Four strictly correlated electrons in a dot of 16 squares

In the continuous plane, the density ρ is constant on unit squares, listed with their lowest corners: A (0,0) 0.4, B (1,0) 0.25, C (2,0) 0.15, D (0,1) 0.95, E (1,1) 0.4, F (2,1) 0.2, G (0,2) 0.4, H (1,2) 0.25, J (2,2) 0.15, K (0,3) 0.15, L (1,3) 0.15, M (2,3) 0.15, P (0,4) 0.1, Q (1,4) 0.1, R (0,5) 0.1, Y (1,5) 0.1. Pairs at distance d repel with w = 1/d. V is the least mean repulsion of any plan, a joint distribution of the 4 positions with density ρ.

Bounds on V are rounded outwards (lower ones down, upper ones up). Gaps come from the printed numbers.

With ∫rρ = (4.55, 8.3) and ∫r²ρ ≈ 32.367, the mean d² of a pair is at most (2/3)(32.367 − 89.593/4) ≈ 6.646, which would need a fixed centre of mass. As w is falling and convex in d², V ≥ 2.327.

A plan on cell centres becomes a continuous one, with the same distances, when all particles slide together across their cells. This one gives V ≤ 3.300:
probability | cells | d² | repulsion, rounded
0.05 | ADEL | 1, 2, 10, 1, 5, 4 | 1.0000 + 0.7071 + 0.3162 + 1.0000 + 0.4472 + 0.5000 = 3.9705
0.05 | ADEQ | 1, 2, 17, 1, 10, 9 | 1.0000 + 0.7071 + 0.2425 + 1.0000 + 0.3162 + 0.3333 = 3.5991
0.1 | ADFK | 1, 5, 9, 4, 4, 8 | 1.0000 + 0.4472 + 0.3333 + 0.5000 + 0.5000 + 0.3536 = 3.1341
0.1 | ADFL | 1, 5, 10, 4, 5, 5 | 1.0000 + 0.4472 + 0.3162 + 0.5000 + 0.4472 + 0.4472 = 3.1578
0.05 | ADHQ | 1, 5, 17, 2, 10, 4 | 1.0000 + 0.4472 + 0.2425 + 0.7071 + 0.3162 + 0.5000 = 3.2130
0.05 | AEGM | 2, 4, 13, 2, 5, 5 | 0.7071 + 0.5000 + 0.2774 + 0.7071 + 0.4472 + 0.4472 = 3.0860
0.15 | BDGJ | 2, 5, 5, 1, 5, 4 | 0.7071 + 0.4472 + 0.4472 + 1.0000 + 0.4472 + 0.5000 = 3.5487
0.1 | BDHR | 2, 4, 26, 2, 16, 10 | 0.7071 + 0.5000 + 0.1961 + 0.7071 + 0.2500 + 0.3162 = 2.6765
0.05 | CDEK | 5, 2, 13, 1, 4, 5 | 0.4472 + 0.7071 + 0.2774 + 1.0000 + 0.5000 + 0.4472 = 3.3789
0.1 | CDHP | 5, 5, 20, 2, 9, 5 | 0.4472 + 0.4472 + 0.2236 + 0.7071 + 0.3333 + 0.4472 = 2.6056
0.1 | DEGM | 1, 1, 8, 2, 5, 5 | 1.0000 + 1.0000 + 0.3536 + 0.7071 + 0.4472 + 0.4472 = 3.9551
0.1 | DEGY | 1, 1, 17, 2, 16, 10 | 1.0000 + 1.0000 + 0.2425 + 0.7071 + 0.2500 + 0.3162 = 3.5158

For a lower bound, take any plan and round each coordinate up or down at random, independently and without bias, to a mesh of spacing h. That adds a variance of h²/6 on average, so if w″ ≤ κ the repulsion rises by at most κh²/6 for each pair and axis, or 2κh² in all. Lowering 1/d to (3c² − d²)/(2c³) for d < c makes κ = 2/c³. Whatever the plan, each cell's weight goes equally to its corners, giving node occupations m. So for any potential u on the nodes, the rounded plan costs at least the mesh bound, Σmu + min(repulsion − Σu), minimized over all their configurations. For h = 1 and c = 2.2, with an optimal u rounded:
y = 0, x = 0, 1, 2, 3: m = 0.1, 0.1625, 0.1, 0.0375; u = 0.527, 0.651, 0.544, 0.335
y = 1, x = 0, 1, 2, 3: m = 0.3375, 0.5, 0.25, 0.0875; u = 0.811, 0.966, 0.85, 0.517
y = 2, x = 0, 1, 2, 3: m = 0.3375, 0.5, 0.25, 0.0875; u = 0.884, 1.064, 0.926, 0.561
y = 3, x = 0, 1, 2, 3: m = 0.1375, 0.2375, 0.175, 0.075; u = 0.703, 0.872, 0.771, 0.447
y = 4, x = 0, 1, 2, 3: m = 0.0625, 0.125, 0.1, 0.0375; u = 0.418, 0.529, 0.439, 0.277
y = 5, x = 0, 1, 2: m = 0.05, 0.1, 0.05; u = 0.177, 0.223, 0.181
y = 6, x = 0, 1, 2: m = 0.025, 0.05, 0.025; u = 0, 0.023, 0.004
Rounded down, Σmu is 3.0110 and the minimum is −0.4664, with particles at (2, 0), (0, 2), (0, 2) and (2, 3).

Finer meshes, with upper bounds from sliding plans across cells of side h (the best of which stands for V in gap/V), give
h | nodes | c | mesh bound | 2κh², rounded up | V ≥ | V ≤ | gap/V | time
1 | 26 | 2.2 | 2.544 | 0.376 | 2.168 | 3.300 | 37% | 0.05 s
1/2 | 83 | 1.7 | 2.809 | 0.204 | 2.605 | 3.044 | 14% | 2 s

Averages over the finest plan (uncertified):
one electron in | the others' centre | nearest neighbour
A, around (0.5, 0.5) | (1.3, 2.4) | 1.4
B, around (1.5, 0.5) | (1.0, 2.6) | 1.5
C, around (2.5, 0.5) | (0.9, 2.2) | 1.9
D, around (0.5, 1.5) | (1.3, 2.3) | 1.2
E, around (1.5, 1.5) | (1.0, 2.4) | 1.3
F, around (2.5, 1.5) | (0.7, 2.1) | 1.8
G, around (0.5, 2.5) | (1.5, 1.9) | 1.3
H, around (1.5, 2.5) | (0.9, 2.2) | 1.5
J, around (2.5, 2.5) | (0.7, 1.8) | 1.9
K, around (0.5, 3.5) | (1.3, 1.4) | 1.8
L, around (1.5, 3.5) | (1.1, 1.2) | 1.9
M, around (2.5, 3.5) | (0.9, 1.5) | 2.2
P, around (0.5, 4.5) | (1.1, 1.4) | 2.6
Q, around (1.5, 4.5) | (1.0, 1.4) | 2.6
R, around (0.5, 5.5) | (1.1, 1.6) | 3.3
Y, around (1.5, 5.5) | (1.1, 1.7) | 3.1